Ground-state conditions that use the Hamiltonian: 4 electrons in 6 orbitals of the singlet [BH2][GeH] with its B–Ge bond stretched to 3.90 Å

The singlet BGeH₃ (SMILES [BH2][GeH]), with its B–Ge bond stretched from 2.06 to 3.90 Å. Its heavy atoms lie in the xy plane. Bond lengths in Å: B–H3 1.17. We keep 4 electrons in 6 atom-centred combinations of RHF/def2-SVP orbitals, and freeze the other 36. They are 1 = sp(B→H3), 2 = s(H3), 3 = sp(B→Ge), 4 = p(Ge→B), 5 = pz(Ge), 6 = p(B).

H = Σ h_pq E_pq + ½ Σ (pq|rs)(E_pq E_rs − δ_qr E_ps), where E_pq = a_p†a_q + b_p†b_q, and a and b annihilate up and down electrons. Our bounds are for this finite model, defined by these rounded integrals, with h_pq = h_qp, (pq|rs) = (qp|rs) = (rs|pq) and all others zero. All energies are in millihartree.
h11 = −1332, h22 = −1295, h33 = −1250, h44 = −723, h55 = −653, h66 = −1216, h12 = −405, h13 = −91, h14 = −1, h15 = 2, h23 = 19, h24 = −6, h25 = −5, h34 = −25, h45 = 3
(11|11) = 636, (11|22) = 467, (11|33) = 435, (11|44) = 151, (11|55) = 127, (11|66) = 485, (22|22) = 832, (22|33) = 301, (22|44) = 127, (22|55) = 111, (22|66) = 341, (33|33) = 491, (33|44) = 189, (33|55) = 154, (33|66) = 417, (44|44) = 347, (44|55) = 311, (44|66) = 153, (55|55) = 362, (55|66) = 129, (66|66) = 481
(12|12) = 13, (13|13) = 39, (14|14) = 1, (16|16) = 61, (23|23) = 8, (26|26) = 4, (34|34) = 5, (36|36) = 41, (45|45) = 21, (46|46) = 1
(11|12) = 15, (11|13) = 13, (11|14) = 3, (11|15) = 3, (11|23) = −6, (11|24) = −2, (11|25) = 1, (11|34) = −15, (11|45) = −1, (22|12) = 16, (22|13) = 8, (22|14) = 4, (22|15) = 2, (22|23) = −43, (22|24) = −6, (22|25) = 1, (22|34) = −6, (22|45) = −2, (33|12) = −10, (33|13) = 18, (33|14) = −2, (33|15) = 1, (33|23) = 16, (33|25) = 1, (33|34) = −5, (44|12) = −2, (44|13) = 5, (44|14) = −2, (44|23) = 6, (44|24) = 1, (44|25) = −1, (44|34) = −3, (55|12) = −2, (55|13) = 3, (55|14) = −2, (55|15) = 1, (55|23) = 4, (55|25) = −1, (55|34) = −6, (66|12) = −3, (66|13) = 7, (66|14) = 2, (66|15) = 1, (66|23) = 5, (66|24) = −1, (66|34) = −9
(12|13) = 2, (12|23) = −3, (13|14) = −4, (13|23) = −3, (13|45) = −2, (14|23) = −1, (16|26) = 2, (16|36) = 23, (16|46) = 1, (23|45) = 1, (26|36) = 2, (35|45) = −1

We want to raise a lower bound on the energy E of the lowest singlet by using that it is an eigenstate, and not just any state. The variational 2-RDM (two-electron reduced density matrix) lower bound, or bootstrap, is a semidefinite program. Its unknowns are the one- and two-body moments (expectation values), and it minimizes ⟨H⟩ under conditions that the true state meets. The moments that it finds, the minimizer, need not be those of any state. They can be taken real, and averaged over spin rotations and the changes of orbitals' signs that leave H unchanged. They obey the sum rules ⟨N⟩ = 4, ⟨E_pq N⟩ = 4⟨E_pq⟩ and ⟨S²⟩ = 0, with ⟨b_p†a_q S₊⟩ = 0 since S₊ = Σ a_p†b_p annihilates a singlet. The usual conditions are ⟨O†O⟩ ≥ 0 for every O that removes two electrons (the P condition), adds two (Q) or moves one (G), and each splits into a singlet and a triplet block by the spin of O. We first tried the removal, attachment and spin-flip conditions below on top of P, Q and G, with thresholds just under the exact ones, but together they closed under 1% of the gap. So, to give them more to do, we start with G alone. At each step we try further conditions, going on to larger ones, up to a limit, if none gains much. We shortlist them by their results, and from that list keep the cheapest that gains at least nine tenths as much as the best.

For orbital 1, say, α1 = a1†a1, β1 = b1†b1, α1′ = 1 − α1, n1 = E11, m1 = 2 − n1, q1 = n1 − 1, S1 is its spin, and s1 and d1 project on single and double occupation. A configuration lists the number of electrons in each orbital. The upper bound comes from a trial state, here the lowest singlet eigenvector, at −3654.887. Its main configurations, with their weights rounded down, are 111100 50.5%, 201100 18.2%, 021100 18.0%, 112000 4.4%, 110200 2.4%, 022000 1.8%. Numbers are computed in floating point unless they are called proved. Proved bounds are rounded outwards. Unproved energies and gains can be off by 1 in their last digit, as we round them so that they add up. Working uses the printed numbers, an expectation value given without working uses the unrounded moments, and a 0 may be a small number rounded.

If O takes the state into sectors whose energies are all at least E + Δ, then ⟨O†[H, O]⟩ ≥ Δ⟨O†O⟩. With O a combination of single annihilators (removal) or creators (attachment), this is a matrix condition on the two-body moments, as in the extended Koopmans theorem. For spin flips, O is a combination of the a_p†b_q, and we add the same inequality for O†, which cancels the three-body terms.

We need proved thresholds Δ. The trial state proves E ≤ −3654.886, and P, Q and G prove these bounds on the neighbouring sectors, all rounded outwards.
Removing an electron gives a doublet, at least −3386.085. So removal energies are at least −3386.085 − (−3654.886) ≥ 268.
Adding an electron gives a doublet, at least −3666.773. So attachment energies are at least −3666.773 − (−3654.886) ≥ −12.
Flipping a spin gives a triplet, at least −3643.084. So spin-flip energies are at least −3643.084 − (−3654.886) ≥ 11.

Step 1. G alone gives −3686.777, which leaves a gap of 31.890. We show a few of the moments, rounded, in units of 10⁻³. We mostly pick ones that differ a lot from the trial state's, or that a test below depends on.
moment | meaning | trial state | minimizer
d5 | pz(Ge) doubly occupied | 0 | −110
n5 | electrons in pz(Ge) | 1 | 345
q4 | excess electrons in p(Ge→B) | −35 | −402
S3·S5 | spin correlation of sp(B→Ge) and pz(Ge) | 0 | −225
S5·S6 | spin correlation of pz(Ge) and p(B) | 0 | −208
E54² | a pair from p(Ge→B) to pz(Ge) | −4 | −256
E63² | a pair from sp(B→Ge) to p(B) | −18 | −249
Against the trial state, the minimizer changes the terms of H that move no electrons by −37.12. Among the others, it saves most on moving a pair from sp(B→Ge) to p(B) (−9.48), then an electron from sp(B→H3) to sp(B→Ge) (−5.82), then a pair from sp(B→H3) to p(B) (−5.39).

The largest Δ at which each condition holds in the trial state is 271 for removal, 24 for attachment and 15 for spin flips, and in the minimizer 307, 43 and 0. That leaves out the eigenvectors of the right-hand side's matrix with eigenvalues under 0.0001.

At each step we search separately for broken removal, attachment and spin-flip inequalities, and reserve up to two numbered tests for them in this step, and up to one in each later step, even if other kinds of test promise more. To find the other numbered tests, we scan thousands of simple inequalities at the minimizer, and pick a few that it breaks, favouring short ones with a large estimated gain.

(1) This tests the energy of flipping a spin in pz(Ge), with O = a5†b5. We write out the commutator's largest terms, with the moments as plain numbers, and add the others last.
⟨[O†, [H, O]]⟩ = ⟨(8/3) E53E45 + (4/3) E43n5 + 56 S4·S5 − 8 E51 + 3 E51m1 + 3 E52 + 2 E13E54 + …⟩ = (8/3)(0.0506) + (4/3)(0.0914) + 56(0.0019) − 8(−0.0075) + 3(−0.0036) + 3(−0.0028) + 2(0.004) + 0 ≈ 0.41
⟨O†O + OO†⟩ = ⟨n5 − 2 d5⟩ = 0.5646
With Δ = 11, ⟨[O†, [H, O]]⟩ − Δ⟨O†O + OO†⟩ = 0.41 − 11(0.5646) ≈ −5.8, which is impossible. The trial state gives 0.02.

(2) An orbital that is empty or doubly occupied acts as a spin ½ (Anderson's pseudospin), which adding a pair flips. W = ¼[(n4 − 1)(n5 − 1) − (E45² + E54²)] is a product of the pseudospins of p(Ge→B) and pz(Ge). It is ¼ or −¾ if neither is singly occupied, and otherwise 0. So W ≤ ¼(1 − s4).
⟨¼(1 − s4) − W⟩ = ⟨¼ + ¼ q4 − ¼ s4 − ¼ q4n5 + ½ E54²⟩ = 250 + ¼(−402) − ¼(768) − ¼(−144) + ½(−256) = −134.5, which is impossible. The trial state gives 20.1.

Erdahl's T1 condition is ⟨O†O + OO†⟩ ≥ 0 for any sum O of products of three annihilators. The three-body terms cancel. Braces limit O to some orbitals. We can ask that a few orbitals have a positive reduced density matrix, with only the electron numbers and spins that the other orbitals can complete. Its higher moments are new unknowns, shared with any other condition on those orbitals.
A condition's cost is its number of Lagrange multipliers: one for an equation or inequality, and r(r + 1)/2 for each spin block with r rows, which makes 2034 for P, Q and G. Its least eigenvalue is that of its matrix at the current minimizer, in the moments' units, with a row for each distinct product of operators. Its gain is the rise in the bound when we add it and solve again. A density matrix has a row for each allowed state. Higher moments are chosen to make the least eigenvalue as large as possible, even where kept conditions share them.
To search for good orbitals for a type of condition, we estimate the gains of many choices, solve with up to three of the most promising, and list the best. Other candidates may just take the orbitals of a numbered test. In all we solve with 15 conditions, and list 11.
condition | cost | least eigenvalue | gain
(2) alone | 1 | – | 3.629
(1) alone | 1 | – | 2.415
removal energies ≥ 268 | 21 | – | 0.000
attachment energies ≥ −12 | 21 | – | 0.000
density matrix of {1,3,6} | 91 | −24 | 20.468
triplet Q | 120 | 7.3 | 0.000
triplet P | 120 | −46 | 13.212
T1 on {1,2,3,6} | 220 | −188 | 20.330
singlet Q | 231 | −71 | 3.753
singlet P | 231 | −303 | 27.216
spin-flip energies ≥ 11 | 666 | – | 12.784
We keep singlet P, and the gap falls to 4.674.

Step 2. The unit is now 10⁻⁴.
moment | meaning | trial state | minimizer
q3n6 | excess electrons in sp(B→Ge) times electrons in p(B) | −47 | −193
S2·S3 | spin correlation of s(H3) and sp(B→Ge) | −71 | −171
S2·S4 | spin correlation of s(H3) and p(Ge→B) | 18 | 99
E61² | a pair from sp(B→H3) to p(B) | −320 | −630
E31E32 | electrons from sp(B→H3) to sp(B→Ge) and from s(H3) to sp(B→Ge) | −1 | −372

(3) This tests the amplitude for moving an electron from sp(B→H3) to s(H3) with the Q operators u = a2†b2†, v = a1†b2† and w = a3†b3†.
⟨u†u⟩ = ⟨α2′β2′⟩ = ⟨½ − ½ q2 − ½ s2⟩ = 5000 − ½(−112) − ½(5905) = 2103.5
⟨v†v⟩ = ⟨α1′β2′⟩ = ⟨¼ − ¼ q1 − ¼ q2 + ¼ q1q2 − ⅓ S1·S2⟩ = 2500 − ¼(−14) − ¼(−112) + ¼(−4059) − ⅓(−4354) ≈ 2968
⟨w†w⟩ = ⟨α3′β3′⟩ = ⟨½ − ½ q3 − ½ s3⟩ = 5000 − ½(290) − ½(8620) = 545
⟨u†v⟩ = ⟨−a2†a1 + a2†a1β2⟩ = ⟨−½ E21 + ½ E21n2⟩ = −½(9749) + ½(4808) = −2470.5
⟨u†w⟩ = ⟨a3†b3†b2a2⟩ = ⟨½ E32²⟩ = ½(−332) = −166
⟨v†w⟩ = ⟨a3†b3†b2a1⟩ = ⟨½ E31E32⟩ = ½(−372) = −186
For O = 6u + 5v + 3w, ⟨O†O⟩ = 36(2103.5) + 25(2968) + 9(545) + 60(−2470.5) + 36(−166) + 30(−186) = −4955, which is impossible. The trial state gives 5045.

(4) An odd number of electrons in sp(B→H3), s(H3), sp(B→Ge) and p(B) leaves a net spin. With Y = q1 + q2 + q3 + n6 and T = S1 + S2 + S3 + S6, Y + 2Tz is odd, so its square is at least 1, and averaging over rotations gives 3Y² + 4T² ≥ 3.
⟨Y²⟩ = ⟨3 + n6 − s1 − s2 − s3 + 2 d6 + 2 q1q2 + 2 q1q3 + 2 q1n6 + 2 q2q3 + 2 q2n6 + 2 q3n6⟩ = 30000 + 216 − 5820 − 5905 − 8620 + 2(100) + 2(−4059) + 2(−151) + 2(−118) + 2(137) + 2(−45) + 2(−193) = 1213
⟨T²⟩ = ⟨¾ s1 + ¾ s2 + ¾ s3 + ¾ s6 + 2 S1·S2 + 2 S1·S3 + 2 S1·S6 + 2 S2·S3 + 2 S2·S6 + 2 S3·S6⟩ = ¾(5820) + ¾(5905) + ¾(8620) + ¾(16) + 2(−4354) + 2(146) + 2(1) + 2(−171) + 2(−1) + 2(1) ≈ 6515
⟨3Y² + 4T² − 3⟩ = 3(1213) + 4(6515) − 30000 = −301, which is impossible. The trial state gives 1.

The stability condition is ⟨[O†, [H, O]]⟩ ≥ 0 for every combination O of the E_pq, which keeps N and S and so can't lower the energy.
We solve with 16 conditions, and list 12.
condition | cost | least eigenvalue | gain
(4) alone | 1 | – | 0.233
removal energies ≥ 268 | 21 | – | 0.000
attachment energies ≥ −12 | 21 | – | 0.000
density matrix of {1,2,3} | 91 | −32 | 2.580
density matrix of {1,3,6} | 91 | −2.6 | 0.762
triplet Q | 120 | 26 | 0.000
(3) for every choice of orbitals | 120 | – | 0.256
triplet P | 120 | −77 | 0.905
T1 on {1,2,3,6} | 220 | −220 | 2.460
singlet Q | 231 | −279 | 1.643
spin-flip energies ≥ 11 | 666 | – | 0.001
stability condition | 666 | – | 0.000
The last addition has cut the gain of spin-flip energies ≥ 11 from 12.784 to 0.001. We keep the density matrix of {1,2,3}, and the gap falls to 2.094.

Step 3.
moment | meaning | trial state | minimizer
n5 | electrons in pz(Ge) | 7 | 138
q4 | excess electrons in p(Ge→B) | −352 | −508
q3n6 | excess electrons in sp(B→Ge) times electrons in p(B) | −47 | −148
E61² | a pair from sp(B→H3) to p(B) | −320 | −534
E13E54 | electrons from sp(B→Ge) to sp(B→H3) and from p(Ge→B) to pz(Ge) | 39 | 420

(5) This tests the amplitude for moving two electrons from sp(B→Ge) and p(Ge→B) to sp(B→H3) and pz(Ge) with the P operators u = a1a5 and v = a3a4.
⟨u†u⟩ = ⟨α1α5⟩ = ⟨¼ n5 + ¼ q1n5 + ⅓ S1·S5⟩ = ¼(138) + ¼(3) + ⅓(−18) = 29.25
⟨v†v⟩ = ⟨α3α4⟩ = ⟨¼ + ¼ q3 + ¼ q4 + ¼ q3q4 + ⅓ S3·S4⟩ = 2500 + ¼(289) + ¼(−508) + ¼(−1241) + ⅓(−6425) ≈ −6.7, which is already impossible
⟨u†v⟩ = ⟨a1†a5†a4a3⟩ = ⟨⅙ E13E54 − ⅙ E53E14⟩ = ⅙(420) − ⅙(−154) ≈ 96
For O = u − v, ⟨O†O⟩ = 29.25 + (−6.7) − 2(96) ≈ −169, which is impossible. The trial state gives 16.6.

(6) An odd number of electrons in sp(B→H3), s(H3), sp(B→Ge) and p(B) leaves a net spin. With Y = q1 + q2 + q3 + n6 and T = S1 + S2 + S3 − S6, Y + 2Tz is odd, so 3Y² + 4T² ≥ 3.
⟨Y²⟩ = ⟨3 + n6 − s1 − s2 − s3 + 2 d6 + 2 q1q2 + 2 q1q3 + 2 q1n6 + 2 q2q3 + 2 q2n6 + 2 q3n6⟩ = 30000 + 162 − 5806 − 5865 − 8623 + 2(76) + 2(−4097) + 2(−119) + 2(−79) + 2(91) + 2(−42) + 2(−148) = 1232
⟨T²⟩ = ⟨¾ s1 + ¾ s2 + ¾ s3 + ¾ s6 + 2 S1·S2 + 2 S1·S3 − 2 S1·S6 + 2 S2·S3 − 2 S2·S6 − 2 S3·S6⟩ = ¾(5806) + ¾(5865) + ¾(8623) + ¾(10) + 2(−4331) + 2(74) − 2(3) + 2(−83) − 2(0) − 2(3) = 6536
⟨3Y² + 4T² − 3⟩ = 3(1232) + 4(6536) − 30000 = −160, which is impossible. The trial state gives 1.

We solve with 14 conditions, and list 10.
condition | cost | least eigenvalue | gain
(6) alone | 1 | – | 0.034
(5) alone | 1 | – | 0.070
density matrix of {5,6} | 15 | −3.8 | 0.017
removal energies ≥ 268 | 21 | – | 0.000
attachment energies ≥ −12 | 21 | – | 0.000
triplet P | 120 | −133 | 0.366
triplet Q | 120 | 21 | 0.000
T1 on {1,2,3,6} | 220 | −32 | 0.727
singlet Q | 231 | −31 | 0.593
spin-flip energies ≥ 11 | 666 | – | 0.000
We keep T1 on {1,2,3,6}, and the gap falls to 1.367.

Step 4.
moment | meaning | trial state | minimizer
n5 | electrons in pz(Ge) | 7 | 135
q4 | excess electrons in p(Ge→B) | −352 | −505
E31 | an electron from sp(B→H3) to sp(B→Ge) | 776 | 800
E63² | a pair from sp(B→Ge) to p(B) | −180 | −283
E23E54 | electrons from sp(B→Ge) to s(H3) and from p(Ge→B) to pz(Ge) | −19 | −399
Against the trial state, the minimizer changes the terms of H that move no electrons by −0.43. Among the others, it saves most on moving an electron from sp(B→H3) to sp(B→Ge) (−0.49), then a pair from sp(B→Ge) to p(B) (−0.42), then two electrons from sp(B→H3) and sp(B→Ge) to p(B) (−0.31).

(7) This tests the amplitude for moving two electrons from sp(B→Ge) and p(Ge→B) to s(H3) and pz(Ge) with the P operators u = a3a4, v = a2a5 and w = a1a4.
⟨u†u⟩ = ⟨α3α4⟩ = ⟨¼ + ¼ q3 + ¼ q4 + ¼ q3q4 + ⅓ S3·S4⟩ = 2500 + ¼(333) + ¼(−505) + ¼(−1221) + ⅓(−6439) ≈ 5.4
⟨v†v⟩ = ⟨α2α5⟩ = ⟨¼ n5 + ¼ q2n5 + ⅓ S2·S5⟩ = ¼(135) + ¼(−7) + ⅓(−28) ≈ 22.7
⟨w†w⟩ = ⟨α1α4⟩ = ⟨¼ + ¼ q1 + ¼ q4 + ¼ q1q4 + ⅓ S1·S4⟩ = 2500 + ¼(−12) + ¼(−505) + ¼(97) + ⅓(−89) ≈ 2365
⟨u†v⟩ = ⟨a2†a5†a4a3⟩ = ⟨⅙ E23E54 − ⅙ E53E24⟩ = ⅙(−399) − ⅙(60) = −76.5
⟨u†w⟩ = ⟨a3†a1α4⟩ = ⟨⅙ E31 + ⅙ E31q4 − ⅙ E41E34⟩ = ⅙(800) + ⅙(−36) − ⅙(−547) = 218.5
⟨v†w⟩ = ⟨a2†a5†a4a1⟩ = ⟨⅙ E21E54 − ⅙ E51E24⟩ = ⅙(410) − ⅙(−147) ≈ 93
For O = 7u + 6v − w, ⟨O†O⟩ = 49(5.4) + 36(22.7) + 2365 + 84(−76.5) − 14(218.5) − 12(93) ≈ −7154, which is impossible. The trial state gives 209.

We solve with 13 conditions, and list 9.
condition | cost | least eigenvalue | gain
(7) alone | 1 | – | 0.064
attachment energies ≥ −12 | 21 | – | 0.000
removal energies ≥ 268 | 21 | – | 0.000
density matrix of {1,3,4} | 91 | −3.3 | 0.123
triplet P | 120 | −127 | 0.403
triplet Q | 120 | 17 | 0.000
T1 on {1,2,3,4} | 220 | −22 | 0.049
singlet Q | 231 | −18 | 0.025
spin-flip energies ≥ 11 | 666 | – | 0.000
We keep triplet P, and the gap falls to 0.964.

Step 5.
moment | meaning | trial state | minimizer
d6 | p(B) doubly occupied | 35 | 49
S2·S3 | spin correlation of s(H3) and sp(B→Ge) | −71 | −103
S2·S4 | spin correlation of s(H3) and p(Ge→B) | 18 | 51
S3·S6 | spin correlation of sp(B→Ge) and p(B) | 0 | 5
E63² | a pair from sp(B→Ge) to p(B) | −180 | −243

(8) The spin of sp(B→Ge) can couple to p(B) only while that holds one electron, and S3·S6 is −¾ in a singlet and ¼ in a triplet. So S3·S6 ≤ ¼ s6.
⟨¼ s6 − S3·S6⟩ = ¼(6) − 5 = −3.5, which is impossible. The trial state gives 0.

(9) The spin of p(B) can't pair fully with p(Ge→B) and pz(Ge) at once. They have spin j ≤ 1, and its product with a spin ½ is at least −(j + 1)/2. So S6·(S4 + S5) ≥ −s6.
⟨s6 + S4·S6 + S5·S6⟩ = 6 + (−9) + (−2) = −5, which is impossible. The trial state gives 0.

T2 is like T1, but for products of a creator followed by two annihilators. Three sets in braces give the orbitals for each of O's three factors.
We solve with 21 conditions, and list 13. From a long list like this one we also drop some at random, but never the best of all.
condition | cost | least eigenvalue | gain
(8) alone | 1 | – | 0.027
(9) alone | 1 | – | 0.042
density matrix of {3,6} | 15 | −2.0 | 0.027
removal energies ≥ 268 | 21 | – | 0.000
attachment energies ≥ −12 | 21 | – | 0.000
(9) for every choice of orbitals | 60 | – | 0.042
density matrix of {1,3,6} | 91 | −0.92 | 0.234
triplet Q | 120 | 23 | 0.000
singlet Q | 231 | −52 | 0.093
density matrices of {1,3,6}, {3,4,6} and {3,5,6} | 273 | −1.1 | 0.239
T2 on {2,3,4,5}†{1,2}{2,3} | 484 | −22 | 0.141
density matrix of {1,2,3,4} | 507 | −4.9 | 0.676
spin-flip energies ≥ 11 | 666 | – | 0.000
The last addition has raised the gain of singlet Q from 0.025 to 0.093. We keep the density matrix of {1,2,3,4}, and the gap falls to 0.288.

How much does the threshold matter? The least spin-flip energy, from the sectors' lowest eigenvalues, is 14.3. We impose the spin-flip condition with several thresholds, valid or not.
Δ | bound at the start | with our other additions
−89 | −3686.777 | −3655.175
11 | −3673.993 | −3655.175
19 | −3669.718 | −3654.328
64 | over 100 above the trial state | over 100 above the trial state
114 | over 100 above the trial state | over 100 above the trial state
From Δ = 19 on, a result lies above the trial state's −3654.887. So a threshold that is only guessed can give a false bound.

T2′ extends T2 by letting each of its two squares add its own single annihilators, on any of the same orbitals, to O.
Our five additions cost 1169. Leaving out each addition in turn would lose 5.164, 0.000, 0.365, 0.498 and 0.676. So the density matrix of {1,2,3} could now be dropped. For comparison, P, Q and G leave 2.079 alone, or 0.024 with all of T2′.

For the conditions that we kept, the Lagrange multipliers write H as a constant plus terms with nonnegative expectation values (a sum-of-squares certificate, too long to print). Rounding them and the trial state, checking in exact arithmetic and rounding the result outwards proves −3655.175 ≤ E ≤ −3654.886.
Evaluating the certificate in the trial state shows where the remaining gap is, rounded so as to add up: 0.121 in G, 0.063 in singlet P, 0.007 in the density matrix of {1,2,3}, 0.052 in T1 on {1,2,3,6}, 0.014 in triplet P and 0.031 in the density matrix of {1,2,3,4}.